Sums of squares for a spin-½ chain of period two with XYY, XZ and YY terms

Each cell n ∈ ℤ has two spins ½, with Pauli matrices (Xₙ, Yₙ, Zₙ) and (X′ₙ, Y′ₙ, Z′ₙ), and

H = Σₙ [X′ₙYₙ₊₁Y′ₙ₊₁ − XₙZ′ₙ + 0.75 YₙY′ₙ].

Bound the ground-state energy per cell, e, by writing H as a constant plus squares.

Bounds are rounded outwards (lower ones down, upper ones up). Gaps come from the printed numbers, unless stated otherwise.

Term by term, e ≥ −2.75. Anticommuting terms do better: (X′₁Y₂Y′₂ − X₁Z′₁)² = 2, which leaves 0.75Y₁Y′₁, so e ≥ −√2 − 0.75 ≥ −2.165.

A square A†A has a nonnegative mean, and a Pauli string's lies in [−1, 1]. Write ≃ for equality once summed over translates.
A = 8 − 4X₁Z′₁ + 3Y₁Y′₁ + 4X′₁Y₂Y′₂ has A†A = 105 − 64X₁Z′₁ + 48Y₁Y′₁ − 24Z₁X′₁ + 64X′₁Y₂Y′₂.
The summand of H is then ≃ 0.015625 A†A − 1.640625 + 0.375 Z₁X′₁, so e ≥ −1.640625 − 0.375 = −2.015625.

Matrix-product states of bond dimension χ give e ≤ −1.98757 (χ = 2) and −1.988235 (χ = 4 to 32). The best product state found has −1.085776, which puts the correlation energy at about 0.902459. Gaps to −1.988235 below are fractions of that.

A semidefinite program finds the best squares built from all strings, of limited length, in a window of sites (ordered 1, 1′, 2, …), with leftover terms of H bounded by their size:

most factors | most sites spanned | window | strings | e ≥ | gap | time
1 | 1 | 4 | 13 | −2.75 | 84% | 0.01 s
1 | 1 | 12 | 37 | −2.75 | 84% | 0.01 s
2 | 2 | 4 | 40 | −2.0156 | 3.0% | 0.03 s
2 | 2 | 10 | 112 | −1.9926 | 0.48% | 0.06 s
2 | 3 | 6 | 100 | −1.9934 | 0.57% | 0.04 s
3 | 3 | 4 | 112 | −2.0156 | 3.0% | 0.03 s
3 | 3 | 6 | 208 | −1.9897 | 0.16% | 0.1 s
2 | 3 | 10 | 184 | −1.9918 | 0.40% | 0.07 s
3 | 3 | 8 | 304 | −1.98841 | 0.019% | 0.2 s
3 | 3 | 12 | 496 | −1.988284 | 0.0054% | 0.6 s
3 | 4 | 6 | 397 | −1.9897 | 0.16% | 0.3 s
4 | 4 | 6 | 640 | −1.9897 | 0.16% | 0.9 s
4 | 4 | 8 | 1024 | −1.988321 | 0.0095% | 4 s

So −1.988284 ≤ e ≤ −1.988235. The lower bound comes from the row (3, 3, 12), by a separate certificate that is not printed. The row (3, 3, 8) falls from −1.98841 to −1.98843 when the squares may not use X′ₙ anywhere. Dropping XₙY′ₙ, YₙZ′ₙ, Zₙ, YₙY′ₙ, X′ₙZₙ₊₁, X′ₙYₙ₊₁Z′ₙ₊₁ or XₙZ′ₙ alone widens its unrounded gap by under 2%. Other strings, which it uses no more than these, were not tested.

uncertified mean | best row's optimum | trial state
X′ₙYₙ₊₁Y′ₙ₊₁ | −0.410 | −0.410
XₙZ′ₙ | 0.902 | 0.902
YₙY′ₙ | −0.902 | −0.902
ZₙX′ₙ | −1.000 | −1.000